Raising a lower bound a few operators at a time: 8 electrons in 6 orbitals of MnH₄⁻ with its Mn–H5 bond stretched to 2.20 Å

MnH₄⁻, tetrahedral at the metal, with its Mn–H5 bond stretched from 1.67 to 2.20 Å. Bond lengths in Å: Mn–H3 1.67. We keep 8 electrons in 6 localized RHF/def2-SVP orbitals, and freeze the other 22. Filled in the mean field: 1 = d(Mn), 2 = d′(Mn), 3 = σ(Mn–H3), 4 = σ(Mn–H5). Empty: 5 = d′′(Mn), 6 = d′′′(Mn).

Let a_p and b_p remove an up and a down electron from orbital p, and E_pq = a_p†a_q + b_p†b_q. Then H = Σ h_pq E_pq + ½ Σ (pq|rs) (E_pq E_rs − δ_qr E_ps) is defined by these rounded integrals, with h_pq = h_qp and (pq|rs) = (qp|rs) = (rs|pq). Any others are set to zero. That can drop small repulsion integrals. With that and the rounding, this H is only a model of the active space. Energies are in millihartree.
h11 = −4164, h22 = −4164, h33 = −2629, h44 = −2121, h55 = −3903, h66 = −3802, h13 = −3, h14 = −5, h15 = −15, h16 = −20, h34 = −4, h35 = −154, h36 = 554, h45 = 430, h46 = −6, h56 = 5
(11|11) = 887, (11|22) = 807, (11|33) = 367, (11|44) = 276, (11|55) = 765, (11|66) = 739, (22|22) = 887, (22|33) = 366, (22|44) = 276, (22|55) = 765, (22|66) = 755, (33|33) = 542, (33|44) = 192, (33|55) = 347, (33|66) = 385, (44|44) = 483, (44|55) = 301, (44|66) = 261, (55|55) = 760, (55|66) = 683, (66|66) = 727
(12|12) = 40, (13|13) = 5, (14|14) = 2, (15|15) = 26, (16|16) = 30, (23|23) = 5, (24|24) = 2, (25|25) = 26, (26|26) = 21, (35|35) = 7, (36|36) = 65, (45|45) = 40, (46|46) = 2, (56|56) = 27
(11|13) = 2, (11|34) = −2, (11|35) = 40, (11|36) = −139, (11|45) = −105, (11|46) = 4, (11|56) = −13, (22|13) = −2, (22|34) = −2, (22|35) = 31, (22|36) = −142, (22|45) = −105, (22|46) = −2, (22|56) = 13, (33|14) = 3, (33|15) = 8, (33|16) = 3, (33|34) = −4, (33|36) = 42, (33|45) = −34, (33|56) = −8, (44|13) = 3, (44|16) = 6, (44|35) = 6, (44|36) = −24, (44|45) = 47, (55|13) = −4, (55|16) = 13, (55|34) = −2, (55|35) = 33, (55|36) = −125, (55|45) = −96, (66|14) = −2, (66|15) = 9, (66|34) = −2, (66|35) = 30, (66|36) = −125, (66|45) = −91
(12|23) = −2, (13|16) = −8, (13|35) = 2, (14|15) = −5, (14|36) = 2, (15|16) = 7, (15|36) = −3, (15|56) = −6, (16|45) = −2, (16|56) = −4, (23|25) = 4, (23|26) = −7, (24|25) = −5, (25|26) = −7, (35|36) = −12, (35|45) = −6, (35|46) = 2, (35|56) = −8, (36|45) = 21, (46|56) = −5

E₀ is the lowest energy of this finite-basis H for 8 electrons with total spin 0. ⟨H⟩ is linear in the moments γ_pq = ⟨E_pq⟩ and Γ(pq|rs) = ⟨E_pq E_rs⟩ − δ_qr γ_ps, the spin-free one- and two-electron reduced density matrices (RDMs). As H is real, we can take the state to be real, with γ_pq = γ_qp and Γ(pq|rs) = Γ(rs|pq) = Γ(qp|sr). Minimizing ⟨H⟩ over all values of the moments that meet a chosen set of necessary conditions is a semidefinite program, and gives a lower bound (the variational 2-RDM method, or bootstrap).

Our operators are the excitations E_pq, the triplet excitations M_pq = √6 b_p†a_q, the singlet pairs S_pq = b_q a_p + b_p a_q, the triplet pairs T_pq = √6 a_q a_p, the hole pairs S† and T†, and c_p = √2 a_p and c†. The square roots only clear fractions. Averaging a state over all directions of its spin leaves γ and Γ unchanged, so we always do so, for trial states too. Then γ and Γ determine the averages of our operators' products. Normal ordering gives
⟨E_pq†E_rs⟩ = δ_pr γ_qs + Γ(qp|rs)
⟨M_pq†M_rs⟩ = 3δ_pr γ_qs − Γ(qp|rs) − 2Γ(qs|rp)
⟨S_pq†S_rs⟩ = Γ(pr|qs) + Γ(ps|qr)
⟨T_pq†T_rs⟩ = Γ(pr|qs) − Γ(ps|qr)
For holes, add 2δ_pq w_rs + 2δ_rs w_pq − δ_ps w_rq − δ_rq w_ps to each Γ(pq|rs), where w = δ − γ.

The N-representability conditions that we impose are:
- Sum rules, two for the number of electrons and one for the total spin: Σ γ_pp = 8, Σ_r Γ(pq|rr) = 7γ_pq and Σ_r Γ(pr|rq) = −2γ_pq.
- Box bounds: 0 ≤ γ_pp ≤ 2, 0 ≤ Γ(pp|qq) ≤ 4, and any other γ is within ±1 and Γ within ±2.
- ⟨A†A⟩ ≥ 0 for each single operator A above.
- The square O†O has ⟨O†O⟩ ≥ 0 for every real combination O of the operators in a chosen basis, so that their moment matrix ⟨A†B⟩ is positive semidefinite. It has a block for each type of operator, and the constant 1 counts as type E. Complete blocks give the P (S, T), Q (S†, T†) and G (E, M) conditions.

This H is small enough to diagonalize, so we do that first. To make a trial state, we take the main kets of the exact lowest state, and optimize and round their amplitudes. This trial state, which we don't normalize, gives an upper bound. In its kets, pq creates the singlet pair a_p†b_q† + a_q†b_p†, and pp creates a_p†b_p†.
ψ = 100|11 22 33 44⟩ − 10|11 33 44 55⟩ − 10|22 33 44 55⟩ − 8|22 33 44 66⟩ − 7|11 22 44 66⟩ − 7|11 33 44 66⟩ − 4|11 22 33 55⟩ − 4|11 22 36 44⟩ − 3|11 22 36 45⟩ − 2|11 22 33 45⟩ + 2|11 22 35 44⟩ + 2|11 22 44 56⟩ + 2|33 44 55 66⟩ − |11 22 34 55⟩ − |11 22 36 55⟩ − |11 22 45 66⟩ + |11 36 44 55⟩ + |11 44 55 66⟩ + |15 22 36 44⟩ + |22 36 44 55⟩ + |22 44 55 66⟩
Its energy is U ≈ −14347.292, and its correlation energy, counted from its first ket, is 18.3. The orbitals hold 1.97, 1.97, 1.98, 1.99, 0.05 and 0.04 electrons. By the gap we mean U minus the lower bound, and by a gain or loss a rise or fall of the lower bound. We also solve with complete blocks beforehand, and use that bound and E₀ to judge our progress and decide when to stop.

We start with the operators that come nearest to annihilating ψ, those whose ⟨A†A⟩ in ψ is under 0.1 times its average over all states with this number and spin:
Block E: all but the constant, E11, E22, E33, E44, E51, E52, E53, E54, E61, E62, E63 and E64
Block M: all but M51, M52, M53, M54, M61, M62, M63 and M64
Block S: S15, S16, S25, S26, S35, S36, S45, S46, S55, S56, S66
Block S†: all but S11†, S22†, S55†, S56† and S66†
Block T: all but T12, T13, T14, T23, T24 and T34
Block T†: all but T16†, T26†, T35† and T56†
Block c: c5, c6
Block c†: all but c5† and c6†
The bound is then −15095.

At each step we look for single operators or small groups that would rule out the current minimizer, and shortlist them, mainly by cheap estimates that use ψ. We try each candidate by solving again, and keep the one that raises the bound most per operator. Those that we show or work through are picked afterwards: the winner, and a sample that favours large gains and violations. Choices are made before rounding, and ties or very near ties are broken arbitrarily. Gains, losses and computed bounds follow from the rounded gaps, so a very small gain or loss shows as zero. Moments, matrix entries, weights and other diagnostics are each rounded from unrounded values, so they can disagree in the last digits, or show as zero when small. Numbers are computed in floating point unless they are called proved. Proved bounds are rounded outwards, and the windows between them come from the printed numbers, as do percentages. By the minimizer we mean the optimal moments, taken near their analytic centre if they aren't unique.

In tables, O combines the new operators, and perhaps some already in the basis, so that its square has a negative average at the minimizer.

Steps 1 and 2, showing only what we keep:
step | gap | add | O | ⟨O†O⟩ | in ψ | gain
1 | 748 | E63 | E63 + 0.8 E36 + 0.8 E45 | −5.6 | 1.6 | 258
2 | 490 | S11 | S11 + 0.7 S55 + 0.7 S66 | −10 | 3.1 | 124

The dual solution is a certificate: it writes ⟨H⟩ as the bound plus nonnegative terms, such as weighted squares. A term's slack is its value in ψ, so the slacks add up to the gap and show where the bound, or ψ, falls short. In a tight certificate, an operator's square can therefore have a large weight only if the operator nearly annihilates ψ. A certificate's split into squares isn't unique, so squares that we quote in different places can come from different splits.

Step 3. The gap is 366. We try 26 candidates, and show 10.
Slack in each block or other part of the certificate, leaving out any that rounds to zero: box bounds 254, single operators 6, E 66, M 5, S 30, S† 3, T† 2.
Terms with most slack, taking at most one from each block: 40(2 + Γ(45|45)) has 77; the square of E63 + 0.85 E36 + 0.56 E45 − 0.34 E35 + … with weight 38 has 61; 26(2 + Γ(25|25)) has 47.
add | O | ⟨O†O⟩ | in ψ | gain
E52 | E52 + 0.8 E25 − 0.8 E26 | −5.6 | 1.6 | 67
M51 | M46 + M51 | −6.0 | 5.8 | 10
M52 | M52 − 0.9 M25 | −10 | 4.8 | 78
M54 | M54 + 0.8 M35 − 0.7 M45 | −15 | 5.4 | 93
M62 | M62 + 0.9 M25 | −10 | 5.9 | 69
S22 | S22 − 0.9 S56 | −6.6 | 3.9 | 123
S33 | S55 + 0.9 S33 | −4.4 | 3.3 | 17
S44 | S44 + 0.8 S55 + 0.8 S66 | −9.0 | 3.9 | 50
S55† | S44† + S55† | −8.0 | 3.6 | 119
S66† | S44† + S66† | −8.0 | 3.9 | 22
We keep S22, which takes a singlet pair from d′(Mn).

Step 4. The gap is 242.7. We try 26 candidates.
Slack by part: box bounds 137, single operators 1, E 49, M 3, S 47, S† 4, T† 2.
As a check, we then solve for each operator not yet in block E, with these gains: the constant → 2.7; E11 → 4.3; E22 → 8.2; E33 → 1.9; E44 → 2.4; E51 → 4.4; E52 → 6.3; E53 → 43.8; E54 → 93.7; E61 → 14.5; E62 → 2.5; E64 → 12.4.
And for each not yet in block M: M51 → 9.1; M52 → 8.0; M53 → 44.3; M54 → 89.3; M61 → 8.6; M62 → 3.5; M63 → 10.6; M64 → 16.6.
And for each not yet in block S: S12 → 0.0; S13 → 0.0; S14 → 0.0; S23 → 0.0; S24 → 0.0; S33 → 18.6; S34 → 33.6; S44 → 54.6.
And for each not yet in block S†: S11† → 1.7; S22† → 1.2; S55† → 117.6; S56† → 15.7; S66† → 17.6.
And for each not yet in block T: T12 → 0.0; T13 → 0.0; T14 → 0.7; T23 → 0.2; T24 → 2.0; T34 → 0.1.
And for each not yet in block T†: T16† → 12.7; T26† → 19.4; T35† → 35.8; T56† → 7.1.
And for each not yet in block c†: c5† → 0.6; c6† → 0.0.
The best of these is also the best of our candidates. We keep S55†, which puts a singlet pair into d′′(Mn).

If a square averages to −v at the minimizer, forcing it up to zero should raise the bound by about kv²/2, where k is its stiffness. A new operator often gains more than that, since it allows other squares too. One extra solve gives the stiffness of every square: 1/k = gᵀ(∇²Φ)⁻¹g, where g is the gradient of that average with respect to the independent moments, and Φ = −μ Σ log det is the interior-point solver's barrier, summed over the blocks and scalar inequalities, at the central path's point with μ = gap/200. These estimates can be a poor guide, so we leave them out at steps where box bounds account for much of the gap.

Step 5. The gap is 125.1. We try 24 candidates, and show 12.
Slack by part: box bounds 20, single operators 1, E 49, M 3, S 45, S† 5, T† 2.
(a) The minimizer has Γ(35|46) = −2 (0.06 in ψ; coefficient 4 in ⟨H⟩, counting every term with this moment), Γ(44|55) = 1.09 (0.09 in ψ), γ33 = 1.59, γ55 = 0.87, Γ(33|66) = 1.05, Γ(36|45) = −0.37, Γ(36|63) = −0.46 and Γ(45|54) = −0.51. For O = M45 − 0.8 M63,
⟨O†O⟩ = [3γ55 − 2Γ(44|55) − Γ(45|54)] + 0.64[3γ33 − 2Γ(33|66) − Γ(36|63)] + 1.6[2Γ(35|46) + Γ(36|45)] = 0.94 + 2.00 − 6.99 = −4.05, against 3.8 in ψ.
Adding M63 would give the enlarged matrix the lowest eigenvalue −3.1, whose eigenvector's square has stiffness 6.1, which suggests a gain of 29. It gains 10.5.
(b) The minimizer has γ55 = 0.87 (0.05 in ψ) and Γ(33|45) = −0.91 (−0.07 in ψ; coefficient −68 in ⟨H⟩). For A = T34† and B = T35†,
⟨A†A⟩ = 6 − 3γ33 − 3γ44 + Γ(33|44) − Γ(34|43) = 0.03
⟨A†B⟩ = −3γ45 + Γ(33|45) − Γ(34|53) = −1.08, ⟨B†B⟩ = 6 − 3γ33 − 3γ55 + Γ(33|55) − Γ(35|53) = 0
So O = A + B has ⟨O†O⟩ = −2.1, against 0.03 in ψ.
Adding T35† would give eigenvalue −1.1 and stiffness 74, so we expect 45. It gains 36.1.
Gains from other candidates: E54 → 9.4; E61 → 14.8; E64 → 11.8; M53 → 7.6; M64 → 15.1; S34 → 9.4; S11† → 2.4; S66† → 17.5; T16† → 12.6; T26† → 18.6.
We keep T35†, which puts a triplet pair into σ(Mn–H3) and d′′(Mn). Since T35† puts an electron into the nearly full σ(Mn–H3), it nearly annihilates ψ, and its square averages to only 0.046 there. The new certificate has T35† in the square of T34† + 0.65 T35† − 0.31 T36† − 0.09 T13† + …, with weight 47, and its cross terms with T35† supply −18 of the coefficient −30 of γ15 in ⟨H⟩.

Step 6. The gap is 89.0. We try 24 candidates, and show 11.
Slack by part: box bounds 20, single operators 1, E 33, M 4, S 24, S† 5, T† 2.
(a) The minimizer has Γ(46|46) = −2 (0.00 in ψ; coefficient 2 in ⟨H⟩), γ44 = 1.71, γ66 = 0.56, Γ(44|66) = 0.75 and Γ(46|64) = −0.41. For O = M46 − 0.8 M64,
⟨O†O⟩ = [3γ66 − 2Γ(44|66) − Γ(46|64)] + 0.64[3γ44 − 2Γ(44|66) − Γ(46|64)] + 4.8Γ(46|46) = 0.59 + 2.59 − 9.60 = −6.42, against 3.8 in ψ.
Adding M64 would give eigenvalue −5.9 and stiffness 0.60, so we expect 10. It gains 15.0.
(b) The minimizer has Γ(35|46) = −2 (0.06 in ψ; coefficient 4 in ⟨H⟩), Γ(33|66) = 0.80, Γ(36|45) = −0.58, Γ(36|63) = −0.35, Γ(44|55) = 0.67 and Γ(45|54) = −0.30. For O = M36 − 0.7 M54,
⟨O†O⟩ = [3γ66 − 2Γ(33|66) − Γ(36|63)] + 0.49[3γ44 − 2Γ(44|55) − Γ(45|54)] + 1.4[2Γ(35|46) + Γ(36|45)] = 0.43 + 2.00 − 6.41 = −3.98, against 2.9 in ψ.
Adding M54 would give eigenvalue −3.3 and stiffness 0.38, so we expect 2.1. It gains 8.4.
(c) The minimizer has Γ(33|44) = 3.08, Γ(34|43) = −1.54, Γ(55|66) = 0.86 and Γ(56|65) = −0.41. For O = S56 + 0.8 S34,
⟨O†O⟩ = [Γ(55|66) + Γ(56|65)] + 0.64[Γ(33|44) + Γ(34|43)] + 1.6[Γ(35|46) + Γ(36|45)] = 0.45 + 0.99 − 4.13 = −2.69, against 1.2 in ψ.
Adding S34 would give eigenvalue −1.8 and stiffness 28, so we expect 45. It gains 9.6.
Gains from other candidates: E53 → 11.4; E61 → 12.5; E64 → 11.5; M62 → 2.5; M63 → 11.1; S56† → 14.9; S66† → 14.2; T16† → 8.4.
We keep M64, which moves an electron from σ(Mn–H5) to d′′′(Mn) and flips its spin. The new certificate has M64 in the square of M35 − 0.5 M15 − 0.49 M64 + 0.41 M13 + …, with weight 4.1, and its cross terms with M64 supply all of the coefficient 4 of Γ(35|46) in ⟨H⟩.

Step 7. The gap is 74.0. We try 28 candidates, and show 8.
The minimizer has Γ(15|46) = −2 (0.00 in ψ; coefficient 0 in ⟨H⟩), Γ(44|55) = 0.85 (0.09 in ψ), γ11 = 1.63, γ55 = 0.60, Γ(11|66) = 0.63, Γ(16|45) = 1.30, Γ(16|61) = −0.17 and Γ(45|54) = −0.40. For O = M45 − 0.6 M61,
⟨O†O⟩ = [3γ55 − 2Γ(44|55) − Γ(45|54)] + 0.36[3γ11 − 2Γ(11|66) − Γ(16|61)] + 1.2[2Γ(15|46) + Γ(16|45)] = 0.50 + 1.37 − 3.24 = −1.37, against 2.1 in ψ.
Adding M61 would give eigenvalue −1.7 and stiffness 5.6, so we expect 8.1. It gains 10.1.
Other candidates:
add | lowest eigenvector of the enlarged matrix | eigenvalue −v | eigenvector's square in ψ | k | kv²/2 | gain
E22 | 0.5 E65 − 0.5 E36 + 0.4 E56 + 0.3 E22 + … | −0.32 | 0.52 | 38 | 1.9 | 4.9
S34 | 0.8 S56 + 0.5 S34 − 0.2 S22 + 0.2 S11 + … | −0.49 | 0.64 | 11 | 1.3 | 1.6
S11†, S22†, S66† | 0.6 S11† + 0.5 S22† + 0.4 S33† + 0.3 S66† + … | −1.3 | 0.20 | 29 | 25 | 37.2
S66† | 0.8 S33† + 0.4 S66† + 0.4 S36† + 0.1 S14† + … | −0.59 | 0.51 | 33 | 5.7 | 13.2
T16† | 0.7 T15† − 0.6 T16† − 0.3 T14† + 0.2 T13† + … | −0.69 | 0.039 | 27 | 6.4 | 8.3
T26† | 0.7 T26† + 0.6 T25† − 0.2 T23† − 0.2 T24† + … | −0.88 | 0.039 | 26 | 10 | 10.8
T56† | 0.8 T14† + 0.5 T56† − 0.2 T35† + 0.1 T36† + … | −2.0 | 1.5 | 4.7 | 9.4 | 6.5
We keep S66†, which puts a singlet pair into d′′′(Mn). To see why S33† and S66† go together, note that S33†|11 22 44 66⟩ = S66†|11 22 33 44⟩. These kets have amplitudes −7 and 100 in ψ, so they cancel in S33† + 0.07 S66†. Its square averages to 0.0042 in ψ, against 0.023 for S33† alone. The new certificate has S66† in the square of S33† + 0.32 S36† − 0.14 S35† + 0.1 S66† + …, with weight 107, and its cross terms with S66† supply 43 of the coefficient 65 of Γ(36|36) in ⟨H⟩.

Step 8. The gap is 60.8. We try 29 candidates, and show 10.
Terms with most slack: the square of E45 − 0.73 E34 − 0.72 E35 + 0.69 E63 + … with weight 25 has 16; the square of S66 + 0.97 S55 + 0.67 S11 + 0.5 S22 + … with weight 11 has 16; 2.0(2 + Γ(15|46)) has 4.0.
The minimizer has Γ(15|46) = −2 (0.00 in ψ; coefficient 0 in ⟨H⟩). For A = M45, B = M16 and C = M61,
⟨A†A⟩ = 3γ55 − 2Γ(44|55) − Γ(45|54) = 0.73
⟨A†B⟩ = −2Γ(14|56) − Γ(16|54) = −0.03, ⟨B†B⟩ = 3γ66 − 2Γ(11|66) − Γ(16|61) = 0.47
⟨A†C⟩ = −2Γ(15|46) − Γ(16|45) = 2.58, ⟨B†C⟩ = −3Γ(16|16) = 1.42, ⟨C†C⟩ = 3γ11 − 2Γ(11|66) − Γ(16|61) = 4.07
So O = A + 0.7B − 0.7C has ⟨O†O⟩ = −2.1, against 2.4 in ψ.
Adding M61 would give eigenvalue −1.5 and stiffness 7.0, so we expect 7.9. It gains 10.4.
Other candidates:
add | eigenvector | −v | in ψ | k | kv²/2 | gain
E51 | 0.8 E46 + 0.6 E51 + 0.1 E16 + 0.1 E15 + … | −1.4 | 0.64 | 13 | 13 | 6.4
E61 | 0.7 E45 − 0.5 E61 − 0.3 E16 − 0.2 E15 + … | −0.88 | 0.55 | 20 | 7.7 | 10.8
S14, S33, S34 | 0.8 S56 − 0.3 S22 − 0.2 S55 − 0.2 S33 + … | −0.37 | 0.55 | 25 | 1.7 | 4.6
S11†, S22† | 0.6 S11† + 0.6 S22† + 0.3 S55† + 0.2 S33† + … | −1.2 | 0.15 | 57 | 41 | 24.0
S22† | 0.8 S22† + 0.3 S55† − 0.3 S45† + 0.3 S33† + … | −0.60 | 0.24 | 19 | 3.4 | 4.6
S22†, S56† | 0.6 S22† − 0.4 S56† + 0.4 S33† + 0.2 S55† + … | −1.1 | 0.44 | 21 | 13 | 14.3
T16† | 0.7 T15† − 0.6 T16† − 0.4 T14† + 0.09 T13† + … | −0.63 | 0.039 | 28 | 5.6 | 7.1
T26† | 0.7 T26† + 0.6 T25† − 0.3 T23† − 0.1 T24† + … | −0.81 | 0.038 | 28 | 9.2 | 10.7
T56† | 0.8 T14† + 0.5 T56† − 0.2 T34† + 0.2 T36† + … | −2.1 | 1.5 | 5.2 | 11 | 5.9
We keep S11† and S22†. Since S11† puts an electron into the nearly full d(Mn), it nearly annihilates ψ, and its square averages to only 0.065 there. The new certificate has S11† in the square of S11† + 0.71 S22† − 0.45 S45† + 0.34 S66† + …, with weight 15, and its cross terms with S11† supply 21 of the coefficient 30 of Γ(16|16) in ⟨H⟩.

Step 9. The gap is 36.8. We try 25 candidates, and show 11.
Terms with most slack: the square of E45 − 0.73 E35 − 0.69 E34 + 0.54 E36 + … with weight 34 has 11; the square of S56 + 0.23 S66 + 0.23 S11 − 0.18 S22 + … with weight 17 has 6.
(a) The minimizer has Γ(35|36) = 0.38 (0.04 in ψ; coefficient −24 in ⟨H⟩) and Γ(25|26) = 0.36 (0.00 in ψ; coefficient −14 in ⟨H⟩). For A = S33†, B = S22†, C = S11† and D = S56†,
⟨A†A⟩ = 4 − 4γ33 + 2Γ(33|33) = 0.05
⟨A†B⟩ = 2Γ(23|23) = 0.04, ⟨B†B⟩ = 4 − 4γ22 + 2Γ(22|22) = 0.13
⟨A†C⟩ = 2Γ(13|13) = 0.09, ⟨B†C⟩ = 2Γ(12|12) = 0.14, ⟨C†C⟩ = 4 − 4γ11 + 2Γ(11|11) = 0.22
⟨A†D⟩ = 2Γ(35|36) = 0.76, ⟨B†D⟩ = 2Γ(25|26) = 0.71, ⟨C†D⟩ = 2Γ(15|16) = −0.53, ⟨D†D⟩ = 2 − γ55 − γ66 + Γ(55|66) + Γ(56|65) = 1.67
So O = A + 0.9B − 0.8C − 0.8D has ⟨O†O⟩ = −1.8, against 1.1 in ψ.
Adding S56† would give eigenvalue −0.76 and stiffness 12, so we expect 3.5. It gains 12.1.
(b) The minimizer has Γ(15|46) = −2 (0.00 in ψ; coefficient 0 in ⟨H⟩), γ11 = 1.79, γ66 = 0.25, Γ(15|51) = −0.09 and Γ(46|64) = −0.21. For O = E46 + 0.7 E51,
⟨O†O⟩ = [γ66 + Γ(46|64)] + 0.49[γ11 + Γ(15|51)] + 1.4Γ(15|46) = 0.04 + 0.83 − 2.80 = −1.93, against 1.0 in ψ.
Adding E51 would give eigenvalue −1.3 and stiffness 22, so we expect 19. It gains 6.1.
(c) The minimizer has Γ(15|46) = −2 (0.00 in ψ; coefficient 0 in ⟨H⟩) and Γ(16|45) = 1.40 (0.00 in ψ; coefficient −4 in ⟨H⟩). For A = T14† and B = T56†,
⟨A†A⟩ = 6 − 3γ11 − 3γ44 + Γ(11|44) − Γ(14|41) = 0.05
⟨A†B⟩ = Γ(15|46) − Γ(16|45) = −3.40, ⟨B†B⟩ = 6 − 3γ55 − 3γ66 + Γ(55|66) − Γ(56|65) = 4.84
So O = A + 0.5B has ⟨O†O⟩ = −2.1, against 1.4 in ψ.
Adding T56† would give eigenvalue −1.9 and stiffness 7.0, so we expect 13. It gains 5.5.
Gains from other candidates: the constant → 2.8; E44 → 3.2; E54 → 7.1; E61 → 8.1; M61 → 7.4; M63 → 4.0; S14 and S33 → 3.9; T14 → 2.4.
We keep S56†, which puts a singlet pair into d′′(Mn) and d′′′(Mn). The new certificate has S56† in the square of S33† + 0.61 S35† − 0.57 S11† + 0.57 S22† − 0.38 S56† + …, with weight 16, and its cross terms with S56† supply all of the coefficient −14 of Γ(25|26) in ⟨H⟩.

Step 10. The gap is 24.71. We try 24 candidates, and show 12.
Slack by part: E 7.8, M 4.7, S 0.6, S† 9.1, T 1.3, T† 1.2.
Terms with most slack: the square of E45 + 0.49 E36 + 0.32 E63 − 0.27 E34 + … with weight 50 has 6; the square of S11† − 0.81 S34† − 0.66 S35† + 0.41 S14† + … with weight 14 has 4.3; the square of M35 − 0.73 M15 − 0.42 M16 + 0.3 M33 + … with weight 11 has 3.8.
(a) The minimizer has Γ(16|45) = 1.37 (0.00 in ψ; coefficient −4 in ⟨H⟩), γ11 = 1.80, γ55 = 0.30, Γ(16|61) = −0.08 and Γ(45|54) = −0.17. For O = E45 − 0.6 E61,
⟨O†O⟩ = [γ55 + Γ(45|54)] + 0.36[γ11 + Γ(16|61)] − 1.2Γ(16|45) = 0.13 + 0.62 − 1.64 = −0.89, against 0.71 in ψ.
Adding E61 would give eigenvalue −0.78 and stiffness 9.1, so we expect 2.8. It gains 4.93.
(b) The minimizer has Γ(16|45) = 1.37 (0.00 in ψ; coefficient −4 in ⟨H⟩). For A = M46, B = M16, C = M15 and D = M51,
⟨A†A⟩ = 3γ66 − 2Γ(44|66) − Γ(46|64) = 0.20
⟨A†B⟩ = −2Γ(14|66) − Γ(16|64) = 0.00, ⟨B†B⟩ = 3γ66 − 2Γ(11|66) − Γ(16|61) = 0.22
⟨A†C⟩ = −2Γ(14|65) − Γ(15|64) = 0.02, ⟨B†C⟩ = 3γ56 − 2Γ(11|56) − Γ(15|61) = −0.21, ⟨C†C⟩ = 3γ55 − 2Γ(11|55) − Γ(15|51) = 0.51
⟨A†D⟩ = −Γ(15|46) − 2Γ(16|45) = −1.22, ⟨B†D⟩ = −3Γ(15|16) = 0.55, ⟨C†D⟩ = −3Γ(15|15) = 0.76, ⟨D†D⟩ = 3γ11 − 2Γ(11|55) − Γ(15|51) = 5.01
So O = A − 0.7B − 0.6C + 0.4D has ⟨O†O⟩ = −0.56, against 0.70 in ψ.
Adding M51 would give eigenvalue −0.40 and stiffness 20, so we expect 1.6. It gains 2.54.
(c) The minimizer has Γ(15|46) = −1.52 (0.00 in ψ; coefficient 0 in ⟨H⟩) and Γ(16|45) = 1.37 (0.00 in ψ; coefficient −4 in ⟨H⟩). For A = T14† and B = T56†,
⟨A†A⟩ = 6 − 3γ11 − 3γ44 + Γ(11|44) − Γ(14|41) = 0.03
⟨A†B⟩ = Γ(15|46) − Γ(16|45) = −2.89, ⟨B†B⟩ = 6 − 3γ55 − 3γ66 + Γ(55|66) − Γ(56|65) = 4.98
So O = A + 0.5B has ⟨O†O⟩ = −1.6, against 1.4 in ψ.
Adding T56† would give eigenvalue −1.4 and stiffness 2.3, so we expect 2.3. It gains 7.32.
Gains from other candidates: the constant → 0.90; E11 → 0.66; E22 → 1.48; E51 → 3.46; E53 → 0.65; E54 → 6.92; M53 → 0.19; M61 → 3.91; T14 → 0.90.
We keep T56†, which puts a triplet pair into d′′(Mn) and d′′′(Mn).

Step 11. The gap is 17.39. We try 29 candidates, and show 8.
Slack by part: E 3.0, M 1.2, S 0.4, S† 8.6, T 1.4, T† 2.8.
Terms with most slack: the square of S34† − 0.71 S22† + 0.5 S11† − 0.48 S35† + … with weight 14 has 3.9; the square of T34† − 0.32 T14† − 0.18 T35† + 0.18 T13† + … with weight 33 has 1.6; the square of E45 + 0.98 E36 − 0.84 E15 − 0.84 E16 + … with weight 7.3 has 1.6.
add | eigenvector | −v | in ψ | k | kv²/2 | gain
E11, E22 | 0.5 E56 − 0.5 E11 + 0.4 E22 + 0.4 E65 + … | −0.17 | 0.061 | 110 | 1.6 | 5.23
E44 | 0.7 E45 + 0.6 E36 − 0.2 E15 + 0.1 E44 + … | −0.052 | 0.064 | 750 | 1.0 | 2.02
E53 | 0.5 E46 − 0.4 E16 − 0.4 E56 − 0.1 E53 + … | −0.011 | 0.033 | 330 | 0.02 | 0.16
M61 | 0.7 M16 + 0.5 M15 − 0.3 M35 − 0.2 M61 + … | −0.16 | 0.12 | 76 | 1.0 | 1.65
M63 | 0.7 M36 − 0.5 M66 − 0.3 M35 − 0.1 M63 + … | −0.038 | 0.042 | 77 | 0.06 | 0.25
S33 | 0.8 S66 + 0.5 S55 − 0.2 S16 + 0.1 S33 + … | −0.031 | 0.035 | 250 | 0.12 | 0.33
T16† | 0.8 T15† − 0.6 T16† + 0.2 T34† + 0.2 T13† + … | −0.13 | 0.054 | 68 | 0.57 | 1.55
T26† | 0.7 T26† + 0.6 T25† − 0.4 T23† + 0.1 T12† + … | −0.18 | 0.034 | 49 | 0.79 | 2.55
We keep E11 and E22. Note that E11|11 22 33 44⟩ = E22|11 22 33 44⟩. So this ket of ψ is annihilated by E11 − E22. Its square averages to 0.12 in ψ, against 3.9 for E11 alone. The new certificate has E22 in the square of E35 − 0.88 E56 + 0.84 E16 − 0.82 E65 − 0.68 E22 + 0.63 E11 + …, with weight 9.3, and its cross terms with E22 supply 21 of the coefficient 26 of Γ(22|56) in ⟨H⟩.

Step 12. The gap is 12.16. We try 27 candidates, and show 7.
Terms with most slack: the square of S11† + 0.88 S34† − 0.53 S22† + 0.32 S56† + … with weight 15 has 2.8; the square of E36 + 0.79 E45 − 0.45 E35 − 0.43 E34 + … with weight 33 has 2.4; the square of T34† − 0.42 T14† + 0.29 T35† + 0.19 T13† + … with weight 31 has 0.9.
(a) The minimizer has Γ(16|45) = 0.24 (0.00 in ψ; coefficient −4 in ⟨H⟩) and Γ(36|63) = −0.06 (−0.01 in ψ; coefficient 65 in ⟨H⟩). For A = E36, B = E16, C = E54 and D = E63,
⟨A†A⟩ = γ66 + Γ(36|63) = 0.034
⟨A†B⟩ = Γ(16|63) = 0.002, ⟨B†B⟩ = γ66 + Γ(16|61) = 0.044
⟨A†C⟩ = Γ(36|45) = −0.203, ⟨B†C⟩ = Γ(16|45) = 0.242, ⟨C†C⟩ = γ44 + Γ(45|54) = 1.86
⟨A†D⟩ = Γ(36|36) = −0.17, ⟨B†D⟩ = Γ(16|36) = 0.00, ⟨C†D⟩ = Γ(36|54) = 0.02, ⟨D†D⟩ = γ33 + Γ(36|63) = 1.91
So O = A − 0.8B + 0.2C + 0.1D has ⟨O†O⟩ = −0.039, against 0.061 in ψ.
Adding E54 would give eigenvalue −0.054 and stiffness 390, so we expect 0.57. It gains 2.09.
(b) The minimizer has Γ(16|16) = −0.28 (−0.16 in ψ; coefficient 30 in ⟨H⟩) and Γ(11|56) = 0.05 (−0.01 in ψ; coefficient −26 in ⟨H⟩). For A = M16, B = M15 and C = M61,
⟨A†A⟩ = 3γ66 − 2Γ(11|66) − Γ(16|61) = 0.146
⟨A†B⟩ = 3γ56 − 2Γ(11|56) − Γ(15|61) = −0.066, ⟨B†B⟩ = 3γ55 − 2Γ(11|55) − Γ(15|51) = 0.23
⟨A†C⟩ = −3Γ(16|16) = 0.85, ⟨B†C⟩ = −3Γ(15|16) = 0.46, ⟨C†C⟩ = 3γ11 − 2Γ(11|66) − Γ(16|61) = 5.58
So O = A + 0.5B − 0.2C has ⟨O†O⟩ = −0.071, against 0.10 in ψ.
Adding M61 would give eigenvalue −0.11 and stiffness 77, so we expect 0.47. It gains 0.89.
Gains from other candidates: E51 → 0.91; E51 and E54 → 3.36; E61 → 1.67; M52 → 0.38; T16† → 0.27.
We keep E54, which moves an electron from σ(Mn–H5) to d′′(Mn).

Step 13. The gap is 10.07. We try 24 candidates, and show 9.
Slack by part: E 3.1, M 0.6, S 0.4, S† 4.9, T† 1.1.
(a) The minimizer has Γ(11|56) = 0.06 (−0.01 in ψ; coefficient −26 in ⟨H⟩) and Γ(16|16) = −0.28 (−0.16 in ψ; coefficient 30 in ⟨H⟩). For A = M16, B = M15 and C = M61,
⟨A†A⟩ = 3γ66 − 2Γ(11|66) − Γ(16|61) = 0.161
⟨A†B⟩ = 3γ56 − 2Γ(11|56) − Γ(15|61) = −0.073, ⟨B†B⟩ = 3γ55 − 2Γ(11|55) − Γ(15|51) = 0.23
⟨A†C⟩ = −3Γ(16|16) = 0.83, ⟨B†C⟩ = −3Γ(15|16) = 0.50, ⟨C†C⟩ = 3γ11 − 2Γ(11|66) − Γ(16|61) = 5.57
So O = A + 0.6B − 0.2C has ⟨O†O⟩ = −0.073, against 0.11 in ψ.
Adding M61 would give eigenvalue −0.13 and stiffness 66, so we expect 0.56. It gains 0.92.
(b) The minimizer has Γ(16|16) = −0.28 (−0.16 in ψ; coefficient 30 in ⟨H⟩) and Γ(15|61) = −0.030 (0.005 in ψ; coefficient 14 in ⟨H⟩). For A = E16, B = E15, C = E35 and D = E61,
⟨A†A⟩ = γ66 + Γ(16|61) = 0.050
⟨A†B⟩ = γ56 + Γ(15|61) = −0.023, ⟨B†B⟩ = γ55 + Γ(15|51) = 0.080
⟨A†C⟩ = Γ(16|53) = 0.006, ⟨B†C⟩ = Γ(15|53) = 0.007, ⟨C†C⟩ = γ55 + Γ(35|53) = 0.03
⟨A†D⟩ = Γ(16|16) = −0.276, ⟨B†D⟩ = Γ(15|16) = −0.17, ⟨C†D⟩ = Γ(16|35) = −0.18, ⟨D†D⟩ = γ11 + Γ(16|61) = 1.85
So O = A + 0.6B + 0.5C + 0.2D has ⟨O†O⟩ = −0.044, against 0.036 in ψ.
Adding E61 would give eigenvalue −0.071 and stiffness 370, so we expect 0.93. It gains 1.45.
Gains from other candidates: E44 → 0.96; E51 → 1.27; M51 and M61 → 1.71; M63 → 0.11; S14 → 0.01; S33 → 0.30; T26† → 0.34.
We keep E61, which moves an electron from d(Mn) to d′′′(Mn).

Step 14. The gap is 8.62. We try 23 candidates, and show 10.
add | eigenvector | −v | in ψ | k | kv²/2 | gain
1 | 0.6 E36 + 0.4 E45 − 0.2 E22 + 0.6 + … | −0.0057 | 0.0056 | 27000 | 0.44 | 1.00
E44 | 0.7 E36 + 0.4 E44 − 0.3 E22 + 0.3 E45 + … | −0.014 | 0.011 | 2300 | 0.23 | 0.95
E51 | 0.6 E15 − 0.6 E36 + 0.5 E16 + 0.2 E51 + … | −0.046 | 0.029 | 460 | 0.49 | 0.89
M51, M61 | 0.7 M16 + 0.6 M15 − 0.2 M35 − 0.2 M46 + … | −0.16 | 0.078 | 68 | 0.87 | 1.20
M52 | 0.6 M25 − 0.6 M26 − 0.2 M21 − 0.1 M52 + … | −0.083 | 0.050 | 87 | 0.30 | 0.30
M54 | 0.6 M22 − 0.5 M33 − 0.3 M35 − 0.023 M54 + … | −0.0017 | 0.0067 | 290 | <0.01 | 0.02
M61 | 0.6 M16 + 0.5 M15 − 0.3 M35 − 0.1 M61 + … | −0.10 | 0.068 | 87 | 0.44 | 0.64
S33 | 0.8 S66 + 0.5 S55 + 0.2 S36 + 0.09 S33 + … | −0.025 | 0.017 | 440 | 0.14 | 0.29
S44 | 0.7 S55 + 0.5 S66 − 0.4 S56 + 0.04 S44 + … | −0.0046 | 0.029 | 1100 | 0.01 | 0.06
T26† | 0.7 T25† + 0.6 T26† − 0.2 T24† − 0.2 T23† + … | −0.038 | 0.035 | 180 | 0.13 | 0.33
We keep the constant.

Step 15. The gap is 7.62. We try 22 candidates, and show 7.
(a) The minimizer has Γ(15|16) = −0.15 (0.00 in ψ; coefficient 14 in ⟨H⟩) and Γ(15|61) = −0.017 (0.005 in ψ; coefficient 14 in ⟨H⟩). For A = E16, B = E15, C = E51 and D = E61,
⟨A†A⟩ = γ66 + Γ(16|61) = 0.065
⟨A†B⟩ = γ56 + Γ(15|61) = −0.012, ⟨B†B⟩ = γ55 + Γ(15|51) = 0.076
⟨A†C⟩ = Γ(15|16) = −0.153, ⟨B†C⟩ = Γ(15|15) = −0.221, ⟨C†C⟩ = γ11 + Γ(15|51) = 1.87
⟨A†D⟩ = Γ(16|16) = −0.231, ⟨B†D⟩ = Γ(15|16) = −0.153, ⟨C†D⟩ = Γ(15|61) = −0.02, ⟨D†D⟩ = γ11 + Γ(16|61) = 1.88
So O = A + 0.9B + 0.2C + 0.2D has ⟨O†O⟩ = −0.035, against 0.052 in ψ.
Adding E51 would give eigenvalue −0.046 and stiffness 480, so we expect 0.51. It gains 0.91.
(b) The minimizer has γ55 = 0.12 (0.05 in ψ) and γ66 = 0.09 (0.04 in ψ). For A = T25† and B = T26†,
⟨A†A⟩ = 6 − 3γ22 − 3γ55 + Γ(22|55) − Γ(25|52) = 0.030
⟨A†B⟩ = −3γ56 + Γ(22|56) − Γ(25|62) = −0.072, ⟨B†B⟩ = 6 − 3γ22 − 3γ66 + Γ(22|66) − Γ(26|62) = 0.079
So O = A + 0.7B has ⟨O†O⟩ = −0.032, against 0.056 in ψ.
Adding T26† would give eigenvalue −0.026 and stiffness 310, so we expect 0.10. It gains 0.21.
Gains from other candidates: M51 → 0.37; M51 and M61 → 1.07; M61 → 0.51; M63 → 0.07; T16† → 0.09.
We keep E51, which moves an electron from d(Mn) to d′′(Mn). Note that E15|22 33 44 55⟩ = E51|11 22 33 44⟩. These kets have amplitudes −10 and 100 in ψ, so they cancel in E15 + 0.1 E51. Its square averages to 0.0013 in ψ, against 0.021 for E15 alone.

Step 16. The gap is 6.71. We try 21 candidates, and show 6.
add | eigenvector | −v | in ψ | k | kv²/2 | gain
E52, E62 | 0.7 E25 − 0.6 E26 − 0.2 E21 + 0.1 E52 + … | −0.020 | 0.019 | 380 | 0.08 | 0.20
M51, M61 | 0.7 M16 + 0.5 M15 − 0.2 M35 − 0.2 M65 + … | −0.084 | 0.056 | 98 | 0.35 | 0.63
S33 | 0.8 S66 + 0.5 S55 + 0.2 S36 + 0.08 S33 + … | −0.022 | 0.016 | 710 | 0.17 | 0.32
S34 | 0.6 S55 − 0.5 S56 + 0.4 S66 − 0.05 S34 + … | −0.0041 | 0.034 | 1400 | 0.01 | 0.06
T16† | 0.5 T15† − 0.4 T16† + 0.4 T46† + 0.4 T35† + … | −0.010 | 0.019 | 320 | 0.02 | 0.04
T26† | 0.7 T25† + 0.6 T26† − 0.3 T23† + 0.1 T12† + … | −0.023 | 0.033 | 320 | 0.08 | 0.16
We keep S33, which takes a singlet pair from σ(Mn–H3).

Step 17. The gap is 6.39. We try 21 candidates, and show 9.
Slack by part: E 2.8, M 0.3, S 0.4, S† 2.6, T† 0.3.
Terms with most slack: the square of E56 − 0.85 E16 + 0.73 E22 − 0.65 E11 + … with weight 11 has 1.8; the square of S22† − 0.96 S11† + 0.45 S16† − 0.4 S34† + … with weight 8.1 has 1.4.
(a) The minimizer has Γ(15|16) = −0.13 (0.00 in ψ; coefficient 14 in ⟨H⟩) and Γ(16|16) = −0.24 (−0.16 in ψ; coefficient 30 in ⟨H⟩). For A = M16, B = M15, C = M61 and D = M51,
⟨A†A⟩ = 3γ66 − 2Γ(11|66) − Γ(16|61) = 0.174
⟨A†B⟩ = 3γ56 − 2Γ(11|56) − Γ(15|61) = −0.029, ⟨B†B⟩ = 3γ55 − 2Γ(11|55) − Γ(15|51) = 0.210
⟨A†C⟩ = −3Γ(16|16) = 0.72, ⟨B†C⟩ = −3Γ(15|16) = 0.40, ⟨C†C⟩ = 3γ11 − 2Γ(11|66) − Γ(16|61) = 5.67
⟨A†D⟩ = −3Γ(15|16) = 0.40, ⟨B†D⟩ = −3Γ(15|15) = 0.56, ⟨C†D⟩ = −2Γ(11|56) − Γ(15|61) = −0.04, ⟨D†D⟩ = 3γ11 − 2Γ(11|55) − Γ(15|51) = 5.66
So O = A + 0.7B − 0.2C − 0.14D has ⟨O†O⟩ = −0.050, against 0.11 in ψ.
Adding M51 and M61 would give eigenvalue −0.084 and stiffness 100, so we expect 0.35. They gain 0.63, and separately they gain 0.07 and 0.21.
(b) The minimizer has γ55 = 0.11 (0.05 in ψ) and γ66 = 0.09 (0.04 in ψ). For A = T25† and B = T26†,
⟨A†A⟩ = 6 − 3γ22 − 3γ55 + Γ(22|55) − Γ(25|52) = 0.020
⟨A†B⟩ = −3γ56 + Γ(22|56) − Γ(25|62) = −0.041, ⟨B†B⟩ = 6 − 3γ22 − 3γ66 + Γ(22|66) − Γ(26|62) = 0.040
So O = A + 0.8B has ⟨O†O⟩ = −0.020, against 0.065 in ψ.
Adding T26† would give eigenvalue −0.020 and stiffness 340, so we expect 0.07. It gains 0.12.
Gains from other candidates: E52 and E62 → 0.14; E53 → 0.17; M53 → 0.02; M54 → 0.01; M61 → 0.21; S34 → 0.07; S34 and S44 → 0.14.
We keep M51 and M61. Note that M16|22 33 44 66⟩ = −M61|11 22 33 44⟩. These kets have amplitudes −8 and 100 in ψ, so they cancel in M16 − 0.08 M61. Its square averages to 0.0028 in ψ, against 0.041 for M16 alone.

Step 18. The gap is 5.76. We try 20 candidates, and show 9.
add | eigenvector | −v | in ψ | k | kv²/2 | gain
E44 | 0.6 E36 + 0.3 E16 + 0.3 E44 − 0.3 E66 + … | −0.0021 | 0.014 | 7300 | 0.02 | 0.07
E44, E53 | 0.7 E36 + 0.4 E16 + 0.3 E44 − 0.3 E66 + … | −0.0034 | 0.015 | 7900 | 0.05 | 0.23
E52, E62 | 0.8 E25 − 0.6 E26 + 0.2 E52 − 0.1 E21 + … | −0.017 | 0.017 | 490 | 0.07 | 0.18
M52, M62 | 0.7 M25 − 0.6 M26 − 0.2 M23 − 0.2 M21 + … | −0.038 | 0.052 | 110 | 0.08 | 0.21
M53 | 0.5 M46 − 0.4 M56 + 0.4 M55 − 0.05 M53 + … | −0.010 | 0.038 | 300 | 0.02 | 0.06
S34, S44 | 0.6 S55 + 0.5 S66 − 0.5 S56 + 0.2 S22 + … | −0.0090 | 0.020 | 2600 | 0.11 | 0.17
S44 | 0.6 S55 + 0.6 S66 − 0.4 S56 + 0.03 S44 + … | −0.0039 | 0.018 | 3200 | 0.02 | 0.07
T16† | 0.6 T16† − 0.5 T46† − 0.4 T15† − 0.4 T35† + … | −0.011 | 0.022 | 290 | 0.02 | 0.06
T26† | 0.7 T25† + 0.6 T26† − 0.4 T23† + 0.07 T12† + … | −0.024 | 0.031 | 380 | 0.11 | 0.21
We keep T26†, which puts a triplet pair into d′(Mn) and d′′′(Mn).

With 21 operators added, the bound is −14352.84 and the gap is 5.55. We stop here, because little is left to gain in this way.

To judge what completing one block would gain, we can add up kv²/2 over the negative eigenvectors that it would have at the last minimizer:
block | lowest eigenvalue | Σ kv²/2 | gain
E | −0.013 | 0.07 | 0.34
M | −0.029 | 0.14 | 0.30
S | −0.0092 | 0.08 | 0.17
T | 0.052 | 0 | 0.00
T† | −0.020 | 0.06 | 0.12
Completing every block, which gives all of P, Q and G, would leave a gap of 4.88. Adding the T1 and T2 conditions as well, ⟨O†O + OO†⟩ ≥ 0 for every cubic O, would leave 0.998.

To see which of the first 17 choices still matter, we take each out of the final basis in turn:
operators | gain when added | loss if removed now
E63 | 258 | 2.71
S11 | 124 | 0.70
S22 | 123 | 1.70
S55† | 117.6 | 11.64
T35† | 36.1 | 1.37
M64 | 15.0 | 0.03
S66† | 13.2 | 9.99
S11†, S22† | 24.0 | 6.10
S56† | 12.1 | 4.74
T56† | 7.32 | 0.93
E11, E22 | 5.23 | 1.01
E54 | 2.09 | 1.68
E61 | 1.45 | 0.71
1 | 1.00 | 0.76
E51 | 0.91 | 0.53
S33 | 0.32 | 0.29
M51, M61 | 0.63 | 0.72

Call an orbital full if it holds over 1.5 electrons in ψ, empty if under 0.5, and otherwise half-full. This is what the bound loses when a whole class of operators is taken out of the basis, leaving aside the constant and any linear operators:
block | takes electrons from | puts them into | operators | loss
E | full | full | 14 | 1.44
E | empty | full | 8 | 9.03
E | full | empty | 4 | 7.28
E | empty | empty | 4 | 1.77
M | full | full | 16 | 0.36
M | empty | full | 8 | 1.12
M | full | empty | 3 | 0.73
M | empty | empty | 4 | 0.58
S | full, full | – | 3 | 1.71
S | empty, full | – | 8 | 0.36
S | empty, empty | – | 3 | 1.71
S† | – | full, full | 10 | 56.8
S† | – | empty, full | 8 | 31.3
S† | – | empty, empty | 3 | 24.9
T | empty, full | – | 8 | 0.00
T | empty, empty | – | 1 | 0.00
T† | – | full, full | 6 | 2.78
T† | – | empty, full | 7 | 3.52
T† | – | empty, empty | 1 | 0.93

The sum-of-squares certificate for the conditions that we chose, rounded to rational numbers and verified in exact arithmetic, proves E₀ ≥ −14352.84. These are some of its main squares:
weight | operator | slack
185 | S44† + 0.33 S45† + 0.04 S55† + … | 0.1
160 | S33† + 0.44 S36† − 0.07 S35† + 0.07 S66† + … | 0.2
92 | E36 + 0.56 E45 − 0.36 E11 + 1.51 + … | 0.3
21 | S22† + 0.6 S11† + 0.2 S55† − 0.2 S36† + … | 0.5
8.3 | S55 + 0.94 S66 − 0.67 S56 − 0.32 S16 + … | 0.5
6.6 | M16 + 0.79 M15 − 0.47 M33 − 0.36 M35 + … | 0.5
Note that S44†|11 22 33 55⟩ = S55†|11 22 33 44⟩. These kets have amplitudes −4 and 100 in ψ, so they cancel in S44† + 0.04 S55†. Its square averages to 0.0011 in ψ, against 0.0069 for S44† alone.

With the trial state, we have proved −14352.84 ≤ E₀ ≤ −14347.29, a window of 5.55, or 30% of ψ's correlation energy. Our earlier diagonalization gave E₀ ≈ −14348.01, so the lower bound is off by 4.83 and the upper by 0.72.